Which occupied and virtual blocks of T1 and T2 matter: 6 electrons in 6 orbitals of ketene with its C1–H4 and C1–H5 bonds stretched to 1.45 Å

Ketene (C₂H₂O, SMILES C=C=O, with its heavy atoms numbered from the left), with its C1–H4 and C1–H5 bonds stretched from 1.07 to 1.45 Å. Bond lengths in Å: C1–C2 1.29; C2–O 1.16. We keep 6 electrons in 6 localized RHF/def2-SVP orbitals, and freeze the other 16. Filled in the mean field: 1 = σ(C1–H4), 2 = σ(C1–H5), 3 = π(C1–C2). Empty: 4 = π*(C1–C2–O), 5 = σ*(C1–H4), 6 = σ*(C1–H5).

H = Σ h_pq E_pq + ½ Σ (pq|rs)(E_pq E_rs − δ_qr E_ps), where E_pq = a_p†a_q + b_p†b_q, and a and b annihilate up and down electrons. Our bounds are for this finite model, defined by these rounded integrals, with h_pq = h_qp, (pq|rs) = (qp|rs) = (rs|pq) and all others zero. Repulsion integrals under 10 were replaced by their mean field. All energies are in millihartree.
h11 = −2555, h22 = −2555, h33 = −2373, h44 = −1785, h55 = −2050, h66 = −2050, h12 = −109, h15 = −359, h16 = −38, h25 = −38, h26 = −359, h34 = −313, h56 = −11
(11|11) = 571, (11|22) = 342, (11|33) = 375, (11|44) = 333, (11|55) = 557, (11|66) = 346, (22|22) = 571, (22|33) = 375, (22|44) = 333, (22|55) = 346, (22|66) = 557, (33|33) = 481, (33|44) = 452, (33|55) = 370, (33|66) = 370, (44|44) = 500, (44|55) = 327, (44|66) = 327, (55|55) = 590, (55|66) = 351, (66|66) = 590
(12|12) = 15, (13|13) = 21, (14|14) = 16, (15|15) = 155, (16|16) = 16, (23|23) = 21, (24|24) = 16, (25|25) = 16, (26|26) = 155, (34|34) = 118, (35|35) = 14, (36|36) = 14, (45|45) = 12, (46|46) = 12, (56|56) = 17
(11|12) = 20, (11|15) = 16, (11|25) = 26, (11|26) = 90, (11|34) = 80, (22|12) = 20, (22|15) = 90, (22|16) = 26, (22|26) = 16, (22|34) = 80, (33|15) = 96, (33|26) = 96, (33|34) = 24, (33|56) = −19, (44|15) = 82, (44|26) = 82, (44|34) = −42, (44|56) = −16, (55|12) = 16, (55|15) = −10, (55|25) = 24, (55|26) = 96, (55|34) = 85, (66|12) = 16, (66|15) = 96, (66|16) = 24, (66|26) = −10, (66|34) = 85
(12|15) = 14, (12|16) = 12, (12|25) = 12, (12|26) = 14, (12|34) = 17, (12|56) = 11, (13|14) = 16, (13|24) = 10, (13|35) = 15, (13|45) = 14, (14|23) = 10, (14|35) = 12, (14|45) = 13, (15|26) = 43, (15|34) = 35, (15|56) = −10, (16|56) = 13, (23|24) = 16, (23|36) = 15, (23|46) = 14, (24|36) = 12, (24|46) = 13, (25|56) = 13, (26|34) = 35, (26|56) = −10, (35|45) = 13, (36|46) = 13

We want the energy E of the lowest singlet to within 0.2, using only some blocks of the three-index conditions. A block takes each factor from one class of the mean field's orbitals: occupied (o), {1,2,3}; virtual (v), {4,5,6}. The variational 2-RDM (two-electron reduced density matrix) lower bound, or bootstrap, is a semidefinite program. Its unknowns are the one- and two-body moments (expectation values), and it minimizes ⟨H⟩ under conditions that the true state meets. The moments that it finds, the minimizer, need not be those of any state. They can be taken real, and averaged over spin rotations and the changes of orbitals' signs that leave H unchanged. We start with the sum rules ⟨N⟩ = 6, ⟨E_pq N⟩ = 6⟨E_pq⟩ and ⟨S²⟩ = 0, and with ⟨O†O⟩ ≥ 0 for every O that removes two electrons (the P condition), adds two (Q) or moves one (G). At each step we try further conditions, shortlist them, and from that list keep the cheapest that meets the target, or else the cheapest that gains at least three quarters as much as the best. A new block can be a matrix of its own, or share one with other blocks, which adds the entries between them. If it joins the last matrix that we kept, we count only the rise in cost.

For orbital 1, say, α1 = a1†a1, β1 = b1†b1, α1′ = 1 − α1, n1 = E11, m1 = 2 − n1, S1 is its spin, and z1 and d1 project on zero and double occupation. A configuration lists the number of electrons in each orbital. The upper bound comes from a trial state, here the lowest singlet eigenvector, at −9159.242. Its main configurations, with their weights rounded down, are 222000 93.5%, 022020 1.9%, 202002 1.9%, 220200 1.6%, 121110 0.24%, 211101 0.24%. Numbers are computed in floating point unless they are called proved. Proved bounds are rounded outwards. Unproved energies and gains can be off by 1 in their last digit, as we round them so that they add up. Working uses the printed numbers, an expectation value given without working uses the unrounded moments, and a 0 may be a small number rounded.

Step 1. P, Q and G give −9163.718, which leaves a gap of 4.476. We show a few of the moments, rounded, in units of 10⁻⁴. We mostly pick ones that differ a lot from the trial state's, or that a test below depends on.
moment | meaning | trial state | minimizer
z1 | σ(C1–H4) empty | 204 | 228
m1n5 | holes in σ(C1–H4) times electrons in σ*(C1–H4) | 859 | 935
m3n5 | holes in π(C1–C2) times electrons in σ*(C1–H4) | 49 | 143
m3n6 | holes in π(C1–C2) times electrons in σ*(C1–H5) | 49 | 143
E43² | a pair from π(C1–C2) to π*(C1–C2–O) | −2578 | −2752
E65² | a pair from σ*(C1–H4) to σ*(C1–H5) | 45 | 161
E31E54 | electrons from σ(C1–H4) to π(C1–C2) and from π*(C1–C2–O) to σ*(C1–H4) | −288 | −383
Against the trial state, the minimizer changes the terms of H that move no electrons by +5.48. Among the others, it saves most on moving a pair from π(C1–C2) to π*(C1–C2–O) (−2.06), then a pair from σ(C1–H4) to σ*(C1–H4) (−1.55), then a pair from σ(C1–H5) to σ*(C1–H5) (−1.55).
With K = n4 + n5 + n6 electrons excited, ⟨K(K − 1)⟩/⟨K⟩ would be 1 for double excitations alone. It is 1.09 in the trial state and 1.50 in the minimizer, whose excitations come in larger bunches.

To find the numbered tests, we scan thousands of simple three-index inequalities at the minimizer, and pick a few that it breaks, favouring short ones with a large estimated gain.

Erdahl's T1 condition is ⟨O†O + OO†⟩ ≥ 0 for any sum O of products of three annihilators. The three-body terms cancel.
(1) This tests the amplitude for moving a pair from σ*(C1–H4) to σ*(C1–H5) with the T1 operators u = a1a5b5 and v = a1a6b6, writing (u,v) for ⟨u†v + vu†⟩.
(u,u) = ⟨α1α5β5 + α1′α5′β5′⟩ = ⟨½ m1 + d5 − ½ m1n5⟩ = ½(485) + 226 − ½(935) = 1
(v,v) = ⟨α1α6β6 + α1′α6′β6′⟩ = ⟨½ m1 + d6 − ½ m1n6⟩ = ½(485) + 226 − ½(135) = 401
(u,v) = ⟨a6†b6†b5a5⟩ = ⟨½ E65²⟩ = ½(161) = 80.5
For O = 7u − v, (O,O) = 49(1) + 401 − 14(80.5) = −677, which is impossible. The trial state gives 273.

T2 is like T1, but for products of a creator followed by two annihilators.
(2) This tests the amplitude for moving two electrons from σ(C1–H4) and π*(C1–C2–O) to π(C1–C2) and σ*(C1–H4) with the T2 operators u = b1†a1a5, v = b1†a3a4 and w = b3†a1a4.
(u,u) = ⟨α1β1′α5 + α1′β1α5′⟩ = ⟨½ m1 − z1 + ⅔ S1·S5⟩ = ½(485) − 228 + ⅔(−22) ≈ −0.2, which is already impossible
(v,v) = ⟨β1′α3α4 + β1α3′α4′⟩ = ⟨½ m3 − ¼ m1m3 + ¼ m1n4 − ¼ m3n4 + ⅓ S1·S3 + ⅓ S1·S4 + ⅓ S3·S4⟩ = ½(453) − ¼(134) + ¼(129) − ¼(868) + ⅓(−12) + ⅓(13) + ⅓(−12) ≈ 4.6
(w,w) = ⟨α1β3′α4 + α1′β3α4′⟩ = ⟨½ m1 − ¼ m1m3 − ¼ m1n4 + ¼ m3n4 + ⅓ S1·S3 + ⅓ S1·S4 + ⅓ S3·S4⟩ = ½(485) − ¼(134) − ¼(129) + ¼(868) + ⅓(−12) + ⅓(13) + ⅓(−12) ≈ 390
(u,v) = ⟨a1†a5†a4a3⟩ = ⟨⅙ E13E54 − ⅙ E53E14⟩ = ⅙(−15) − ⅙(−10) ≈ −0.8
(u,w) = ⟨−a5†b3†b1a4⟩ = ⟨−⅓ E31E54 − ⅙ E51E34⟩ = −⅓(−383) − ⅙(249) ≈ 86
(v,w) = ⟨−a3†b3†b1a1⟩ = ⟨−½ E31²⟩ = −½(50) = −25
For O = 4u − v − w, (O,O) = 16(−0.2) + 4.6 + 390 − 8(−0.8) − 8(86) + 2(−25) ≈ −340, which is impossible. The trial state gives 67.

A condition's cost is its number of Lagrange multipliers: one for an equation or inequality, and r(r + 1)/2 for each spin block with r rows, which makes 2034 for P, Q and G. Its least eigenvalue is that of its matrix at the current minimizer, in the moments' units, with a row for each distinct product of operators. Its gain is the rise in the bound when we add it and solve again.
condition | cost | least eigenvalue | gain
T1 on ooo | 37 | 9378 | 0.000
T1 on oov | 423 | −38 | 2.398
T1 on ovv | 423 | −38 | 2.400
T1 on vvv | 37 | 9368 | 0.000
T2 on o†oo | 423 | −1.8 | 0.005
T2 on o†ov | 1863 | −45 | 2.524
T2 on o†vv | 423 | 9360 | 0.000
T2 on v†oo | 423 | 9368 | 0.000
T2 on v†ov | 1863 | −39 | 2.374
T2 on v†vv | 423 | −8.3 | 0.042
We keep T1 on ovv, and the gap falls to 2.076.

Step 2.
moment | meaning | trial state | minimizer
d5 | σ*(C1–H4) doubly occupied | 204 | 219
m1n6 | holes in σ(C1–H4) times electrons in σ*(C1–H5) | 51 | 164
m2n5 | holes in σ(C1–H5) times electrons in σ*(C1–H4) | 51 | 164
m2n6 | holes in σ(C1–H5) times electrons in σ*(C1–H5) | 859 | 902
E51E43 | electrons from σ(C1–H4) to σ*(C1–H4) and from π(C1–C2) to π*(C1–C2–O) | −672 | −780
⟨K(K − 1)⟩/⟨K⟩ is 1.35, against 1.09 in the trial state.

(3) This tests the amplitude for moving a pair from σ*(C1–H4) to σ*(C1–H5) with the T1 operators u = a2a6b6, v = b1a2a6 and w = a2a5b5.
(u,u) = ⟨α2α6β6 + α2′α6′β6′⟩ = ⟨½ m2 + d6 − ½ m2n6⟩ = ½(480) + 219 − ½(902) = 8
(v,v) = ⟨β1α2α6 + β1′α2′α6′⟩ = ⟨½ n6 + ¼ m1m2 − ¼ m1n6 − ¼ m2n6 − ⅓ S1·S2 − ⅓ S1·S6 + ⅓ S2·S6⟩ = ½(491) + ¼(151) − ¼(164) − ¼(902) − ⅓(−5) − ⅓(4) + ⅓(−24) ≈ 9.1
(w,w) = ⟨α2α5β5 + α2′α5′β5′⟩ = ⟨½ m2 + d5 − ½ m2n5⟩ = ½(480) + 219 − ½(164) = 377
(u,v) = ⟨−b6†b1α2′ + b6†b1α6⟩ = ⟨½ E61n6 − ⅓ E61m2 + ⅙ E62E21⟩ = ½(−15) − ⅓(0) + ⅙(−10) ≈ −9.2
(u,w) = ⟨a6†b6†b5a5⟩ = ⟨½ E65²⟩ = ½(99) = 49.5
(v,w) = ⟨a5†b5†b1a6⟩ = ⟨½ E51E56⟩ = ½(60) = 30
For O = 6u + 5v − w, (O,O) = 36(8) + 25(9.1) + 377 + 60(−9.2) − 12(49.5) − 10(30) = −553.5, which is impossible. The trial state gives 319.

(4) This tests the amplitude for moving two electrons from σ(C1–H5) and σ*(C1–H4) to σ(C1–H4) and σ*(C1–H5) with the T2 operators u = b5†a5a6, v = b4†a4a6 and w = b1†a2a5.
(u,u) = ⟨α5β5′α6 + α5′β5α6′⟩ = ⟨½ n5 − d5 + ⅔ S5·S6⟩ = 23
(v,v) = ⟨α4β4′α6 + α4′β4α6′⟩ = ⟨½ n4 − d4 + ⅔ S4·S6⟩ = 15
(w,w) = ⟨β1′α2α5 + β1α2′α5′⟩ = ⟨½ m2 − ¼ m1m2 + ¼ m1n5 − ¼ m2n5 + ⅓ S1·S2 + ⅓ S1·S5 + ⅓ S2·S5⟩ = 379
(u,v) = ⟨−a4†b5†b4a5⟩ = ⟨⅔ S4·S5⟩ = −16
(u,w) = ⟨a6†b1†b5a2⟩ = ⟨⅙ E12E65 + ⅓ E62E15⟩ = 69
(v,w) = 0
For O = 6u + 5v − w, (O,O) = 36(23) + 25(15) + 379 + 60(−16) − 12(69) − 10(0) = −206, which is impossible. The trial state gives 136.

From here on we list a block on its own only if its least eigenvalue is negative, and among the six lowest for single blocks. We try only a few shared matrices: up to five that add a block to the last matrix that we kept and, from step 3, up to two that pair new blocks of the other type, T1 or T2. Where there are more to choose from, we compare their least eigenvalues, and favour low ones. We solve with 12 conditions, and list 6.
condition | cost | least eigenvalue | gain
T1 on oov | 423 | −6.2 | 0.085
T2 on o†ov | 1863 | −8.4 | 0.340
T2 on v†ov | 1863 | −8.6 | 0.363
T1 on ovv and ooo in one matrix | 262 | −4.0 | 0.100
T1 on ovv and oov in one matrix | 1233 | −34 | 0.965
T1 on ovv and vvv in one matrix | 262 | −8.5 | 0.216
The last addition has cut the gain of T1 on oov from 2.398 to 0.085. We keep T1 on ovv and oov in one matrix, and the gap falls to 1.111.

Step 3.
moment | meaning | trial state | minimizer
d6 | σ*(C1–H5) doubly occupied | 204 | 213
m3n5 | holes in π(C1–C2) times electrons in σ*(C1–H4) | 49 | 73
m3n6 | holes in π(C1–C2) times electrons in σ*(C1–H5) | 49 | 73
E32E64 | electrons from σ(C1–H5) to π(C1–C2) and from π*(C1–C2–O) to σ*(C1–H5) | −288 | −315
E61E52 | electrons from σ(C1–H4) to σ*(C1–H5) and from σ(C1–H5) to σ*(C1–H4) | 328 | 407

(5) This tests the amplitude for moving two electrons from σ(C1–H5) and π*(C1–C2–O) to π(C1–C2) and σ*(C1–H5) with the T2 operators u = b6†a2a6, v = b4†a3a6 and w = b2†a1a6.
(u,u) = ⟨α2α6β6′ + α2′α6′β6⟩ = ⟨½ n6 − d6 + ⅔ S2·S6⟩ = 11
(v,v) = ⟨α3β4′α6 + α3′β4α6′⟩ = ⟨½ n6 + ¼ m3n4 − ¼ m3n6 − ¼ n4n6 + ⅓ S3·S4 + ⅓ S3·S6 + ⅓ S4·S6⟩ = 384
(w,w) = ⟨α1β2′α6 + α1′β2α6′⟩ = ⟨½ m1 − ¼ m1m2 − ¼ m1n6 + ¼ m2n6 + ⅓ S1·S2 + ⅓ S1·S6 + ⅓ S2·S6⟩ = 418
(u,v) = ⟨−a3†b6†b4a2⟩ = ⟨−⅓ E32E64 − ⅙ E62E34⟩ = 65
(u,w) = ⟨−a1†b6†b2a2⟩ = ⟨−½ E12E62⟩ = 20
(v,w) = ⟨−a1†b4†b2a3⟩ = ⟨−⅙ E12E43 − ⅓ E42E13⟩ = 6
For O = 19u − 3v − w, (O,O) = 361(11) + 9(384) + 418 − 114(65) − 38(20) + 6(6) = −289, which is impossible. The trial state gives 461.

We solve with 12 conditions, and list 6.
condition | cost | least eigenvalue | gain
T2 on o†ov | 1863 | −4.2 | 0.100
T2 on v†ov | 1863 | −4.2 | 0.109
T1 on ovv, oov and ooo in one matrix | 487 | −5.5 | 0.220
T1 on ovv, oov and vvv in one matrix | 487 | −4.1 | 0.181
T2 on o†ov and v†ov in one matrix | 7371 | −6.5 | 0.292
T2 on v†oo and v†ov in one matrix | 3987 | −6.3 | 0.213
We keep T1 on ovv, oov and ooo in one matrix, and the gap falls to 0.891.

Step 4. The unit is now 10⁻⁵.
moment | meaning | trial state | minimizer
d6 | σ*(C1–H5) doubly occupied | 2043 | 2104
S3·S5 | spin correlation of π(C1–C2) and σ*(C1–H4) | 36 | 67
S3·S6 | spin correlation of π(C1–C2) and σ*(C1–H5) | 36 | 67
E32E64 | electrons from σ(C1–H5) to π(C1–C2) and from π*(C1–C2–O) to σ*(C1–H5) | −2878 | −3109
E51E62 | electrons from σ(C1–H4) to σ*(C1–H4) and from σ(C1–H5) to σ*(C1–H5) | −9172 | −9939
Against the trial state, the minimizer changes the terms of H that move no electrons by +1.84. Among the others, it saves most on moving two electrons from σ(C1–H4) and σ(C1–H5) to σ*(C1–H4) and σ*(C1–H5) (−0.66), then two electrons from σ(C1–H4) and π(C1–C2) to π*(C1–C2–O) and σ*(C1–H4) (−0.49), then two electrons from σ(C1–H5) and π(C1–C2) to π*(C1–C2–O) and σ*(C1–H5) (−0.49).

(6) This tests the amplitude for moving two electrons from σ(C1–H5) and π*(C1–C2–O) to π(C1–C2) and σ*(C1–H5) with the T2 operators u = b6†a2a6, v = b4†a3a6 and w = b5†a2a5.
(u,u) = ⟨α2α6β6′ + α2′α6′β6⟩ = ⟨½ n6 − d6 + ⅔ S2·S6⟩ = ½(4719) − 2104 + ⅔(−227) ≈ 104
(v,v) = ⟨α3β4′α6 + α3′β4α6′⟩ = ⟨½ n6 + ¼ m3n4 − ¼ m3n6 − ¼ n4n6 + ⅓ S3·S4 + ⅓ S3·S6 + ⅓ S4·S6⟩ = ½(4719) + ¼(7545) − ¼(607) − ¼(548) + ⅓(−142) + ⅓(67) + ⅓(−208) ≈ 3863
(w,w) = ⟨α2α5β5′ + α2′α5′β5⟩ = ⟨½ n5 − d5 + ⅔ S2·S5⟩ = ½(4719) − 2104 + ⅔(46) ≈ 286
(u,v) = ⟨−a3†b6†b4a2⟩ = ⟨−⅓ E32E64 − ⅙ E62E34⟩ = −⅓(−3109) − ⅙(2394) ≈ 637
(u,w) = ⟨−a5†b6†b5a6⟩ = ⟨⅔ S5·S6⟩ = ⅔(−60) = −40
(v,w) = 0
For O = 6u − v + w, (O,O) = 36(104) + 3863 + 286 − 12(637) + 12(−40) − 2(0) = −231, which is impossible. The trial state gives 458.

We solve with 10 conditions, and list 5.
condition | cost | least eigenvalue | gain
T2 on o†ov | 1863 | −53 | 0.094
T2 on v†ov | 1863 | −54 | 0.093
T1 on ovv, oov, ooo and vvv in one matrix | 552 | −17 | 0.049
T2 on o†ov and v†ov in one matrix | 7371 | −69 | 0.239
T2 on v†oo and v†ov in one matrix | 3987 | −68 | 0.170
We keep T2 on o†ov and v†ov in one matrix, and the gap falls to 0.652.

Step 5. The unit is now 10⁻⁴.
moment | meaning | trial state | minimizer
m1 | holes in σ(C1–H4) | 458 | 466
n4 | electrons in π*(C1–C2–O) | 400 | 408
m1m2 | holes in σ(C1–H4) times holes in σ(C1–H5) | 47 | 36
E51E43 | electrons from σ(C1–H4) to σ*(C1–H4) and from π(C1–C2) to π*(C1–C2–O) | −672 | −711
E51E62 | electrons from σ(C1–H4) to σ*(C1–H4) and from σ(C1–H5) to σ*(C1–H5) | −917 | −981

We solve with 9 conditions, and list 4.
condition | cost | least eigenvalue | gain
T2 on o†ov, v†ov and o†oo in one matrix | 3825 | −1.1 | 0.058
T2 on o†ov, v†ov and o†vv in one matrix | 3825 | −1.8 | 0.070
T2 on o†ov, v†ov and v†oo in one matrix | 3825 | −1.4 | 0.085
T2 on o†ov, v†ov and v†vv in one matrix | 3825 | −1.0 | 0.056
We keep T2 on o†ov, v†ov and v†oo in one matrix, and the gap falls to 0.567.

Step 6.
moment | meaning | trial state | minimizer
m1m2 | holes in σ(C1–H4) times holes in σ(C1–H5) | 47 | 31
m1n6 | holes in σ(C1–H4) times electrons in σ*(C1–H5) | 51 | 37
n5n6 | electrons in σ*(C1–H4) times electrons in σ*(C1–H5) | 46 | 32
E51E43 | electrons from σ(C1–H4) to σ*(C1–H4) and from π(C1–C2) to π*(C1–C2–O) | −672 | −703
E51E62 | electrons from σ(C1–H4) to σ*(C1–H4) and from σ(C1–H5) to σ*(C1–H5) | −917 | −991

We solve with 7 conditions, and list 3.
condition | cost | least eigenvalue | gain
T2 on o†ov, v†ov, v†oo and o†oo in one matrix | 4635 | −0.93 | 0.053
T2 on o†ov, v†ov, v†oo and o†vv in one matrix | 4635 | −3.3 | 0.069
T2 on o†ov, v†ov, v†oo and v†vv in one matrix | 4635 | −4.4 | 0.159
We keep T2 on o†ov, v†ov, v†oo and v†vv in one matrix, and the gap falls to 0.408.

Step 7.
moment | meaning | trial state | minimizer
m1m2 | holes in σ(C1–H4) times holes in σ(C1–H5) | 47 | 38
m1n6 | holes in σ(C1–H4) times electrons in σ*(C1–H5) | 51 | 42
n5n6 | electrons in σ*(C1–H4) times electrons in σ*(C1–H5) | 46 | 37
E51E43 | electrons from σ(C1–H4) to σ*(C1–H4) and from π(C1–C2) to π*(C1–C2–O) | −672 | −701
E51E62 | electrons from σ(C1–H4) to σ*(C1–H4) and from σ(C1–H5) to σ*(C1–H5) | −917 | −955
Against the trial state, the minimizer changes the terms of H that move no electrons by +0.77. Among the others, it saves most on moving two electrons from σ(C1–H4) and σ(C1–H5) to σ*(C1–H4) and σ*(C1–H5) (−0.33), then two electrons from σ(C1–H4) and π(C1–C2) to π*(C1–C2–O) and σ*(C1–H4) (−0.20), then two electrons from σ(C1–H5) and π(C1–C2) to π*(C1–C2–O) and σ*(C1–H5) (−0.20).

We solve with 5 conditions, and list 2.
condition | cost | least eigenvalue | gain
T2 on o†ov, v†ov, v†oo, v†vv and o†oo in one matrix | 5445 | −1.4 | 0.225
T2 on o†ov, v†ov, v†oo, v†vv and o†vv in one matrix | 5445 | −1.6 | 0.147
We keep T2 on o†ov, v†ov, v†oo, v†vv and o†oo in one matrix, and the gap falls to 0.183.

T2′ extends T2 by letting each of its two squares add its own single annihilators, on any of the same orbitals, to O.
These seven additions cost 23419, and meet the target. Leaving out each matrix in turn would lose 0.001 and 0.708. So T1 on ovv, oov and ooo in one matrix, the costliest that the target can spare, could now be dropped, which would save 2143 and leave a gap of 0.184. For comparison, P, Q and G would leave 0.842 with all of T1 at a cost of 2695, or 0.116 with all of T2′ at a cost of 30201.

For the conditions that we kept, the Lagrange multipliers write H as a constant plus terms with nonnegative expectation values (a sum-of-squares certificate, too long to print). Rounding them and the trial state, checking in exact arithmetic and rounding the result outwards proves −9159.426 ≤ E ≤ −9159.242.
Evaluating the certificate in the trial state shows where the remaining gap is, rounded so as to add up: 0.005 in P, 0.001 in Q, 0.069 in G, 0.004 in T1 on ovv, oov and ooo in one matrix and 0.104 in T2 on o†ov, v†ov, v†oo, v†vv and o†oo in one matrix.